Rydberg blockade on a 12-site fragment of the face-centred cubic lattice, at detuning Δ = 0

Among 12 atoms, the blockaded pairs are 1–2, 2–3, 2–4, 2–5, 3–4, 3–5, 3–6, 3–7, 4–7, 5–7, 6–8, 6–9, 6–10, 6–11, 7–11, 8–9, 8–10, 8–12, 9–11, 10–11. No such pair may be doubly excited. In units of half the Rabi frequency, H = −Σ σˣᵢ − Δk on the allowed configurations, where k counts excited atoms and Δ = 0. Bound the lowest energy E₀.

Bounds, including those on Hψ/ψ, ⟨k⟩ and the cliques' levels, are rounded outwards (lower ones down, upper ones up). Widths come from the printed bounds.

Keeping the blockade only inside the cliques {1,2}, {3,5,7}, {4}, {6,9,11}, {8,12}, {10} enlarges the space, which can only lower the energy. Each clique is then a superatom whose drive grows as √size, with lowest level −√3 > −1.733, −√2 > −1.415 and −√1 = −1, so E₀ ≥ −2×1.733 − 2×1.415 − 2×1 = −8.296.

Off-diagonal elements are ≤ 0, so E₀ ≥ min Hψ/ψ for any ψ > 0 (Barta). The N(k) configurations with k excitations leave at most F(k) atoms free to be excited. Take ψ = 0.71ᵏ. Then Hψ/ψ (last column) is lowest for an excited set that leaves the most free:
k | N | such a set | its free atoms | F | −k/0.71 − 0.71F ≥
0 | 1 | {} | {1…12} | 12 | −8.52
1 | 12 | {1} | {3…12} | 10 | −8.51
2 | 46 | {1,12} | {3…7,9,10,11} | 8 | −8.5
3 | 68 | {1,4,5} | {6,8…12} | 6 | −8.49
4 | 43 | {1,4,5,12} | {6,9,10,11} | 4 | −8.48
5 | 12 | {1,4,5,9,10} | {12} | 1 | −7.76
6 | 1 | {1,4,5,9,10,12} | {} | 0 | −8.46
So this ψ gives E₀ ≥ −8.52. From above, ψ = 0.65ᵏ weights the rows by N×0.4225ᵏ ≈ 1, 5.07, 8.21, 5.13, 1.37, 0.162, 0.00569. The unrounded weights give ⟨k⟩ ≥ 2.062, so E₀ ≤ −(2/0.65)⟨k⟩ ≤ −6.34.

Now let ψ be any function of k. Barta gives E₀ ≥ −8.43 if every ratio r(k) = ψ(k+1)/ψ(k) has F(k)r(k) ≤ 8.43 − k/r(k−1). Rounding each down:
  r(0) = 8.43/12 → 0.702
  r(1) = (8.43 − 1/0.702)/10 → 0.7
  r(2) = (8.43 − 2/0.7)/8 → 0.696
  r(3) = (8.43 − 3/0.696)/6 → 0.686
  r(4) = (8.43 − 4/0.686)/4 → 0.649
  r(5) = (8.43 − 5/0.649)/1 → 0.725
and finally 8.43 − 6/0.725 ≈ 0.15 ≥ 0. This is a tridiagonal eigenproblem with squared off-diagonals (k+1)F(k) = 12, 20, 24, 24, 20, 6. Rayleigh's upper bound replaces F(k) by its mean (k+1)N(k+1)/N(k), giving 12, 2²×46/12 ≈ 15.3, 3²×68/46 ≈ 13.3, 4²×43/68 ≈ 10.1, 5²×12/43 ≈ 6.98, 6²×1/12 ≈ 3.00.

Or each excited atom brings its own factor:
atoms | neighbours | factor | true occupation ≈
1, 12 | 1: {2} | 0.85 | 0.44
4, 5, 9, 10 | 4: {2,3,7} | 0.76 | 0.30
2, 8 | 2: {1,3,4,5} | 0.53 | 0.04
7, 11 | 7: {3,4,5,11} | 0.53 | 0.08
3, 6 | 3: {2,4,5,6,7} | 0.38 | 0.06
Of the 183 configurations, none is worse than the first of these three:
  none excited, all free: −2×0.85 − 4×0.53 − 2×0.38 − 4×0.76 ≥ −7.620
  {1,4,5} excited, {6,8…12} free: −1/0.85 − 2/0.76 − 0.38 − 2×0.53 − 2×0.76 − 0.85 ≥ −7.619
  {1,4,5,9,10,12} excited, none free: −2/0.85 − 4/0.76 ≥ −7.617
So E₀ ≥ −7.620, against −8.52 with one factor.

Barta's and Rayleigh's bounds, each optimized separately, with parameters counted after symmetry and widths relative to the 6.7169 that driving provably gains:
  ψ(k), from the two tridiagonal eigenvalues (6 parameters): [−8.4252, −6.3896], 30%
  a factor per excited atom (5 parameters): [−7.6085, −6.6843], 14%
  × a function of k (10 parameters): [−7.4662, −6.6911], 12%
  × a factor per free atom (14 parameters): [−6.8111, −6.7157], 1.4%
  × second-neighbour pair factors (21 parameters): [−6.7550, −6.7163], 0.58%
  eigenvector (all 183 configurations): [−6.7170, −6.7169]

Elsewhere ψ(k) gives [−2.70, −2.47] at Δ = −4, [−15.85, −13.62] at Δ = 2 and [−120.31, −120.15] at Δ = 20. For large Δ the ends approach −6Δ − 6/Δ and −6Δ − 3.00/Δ.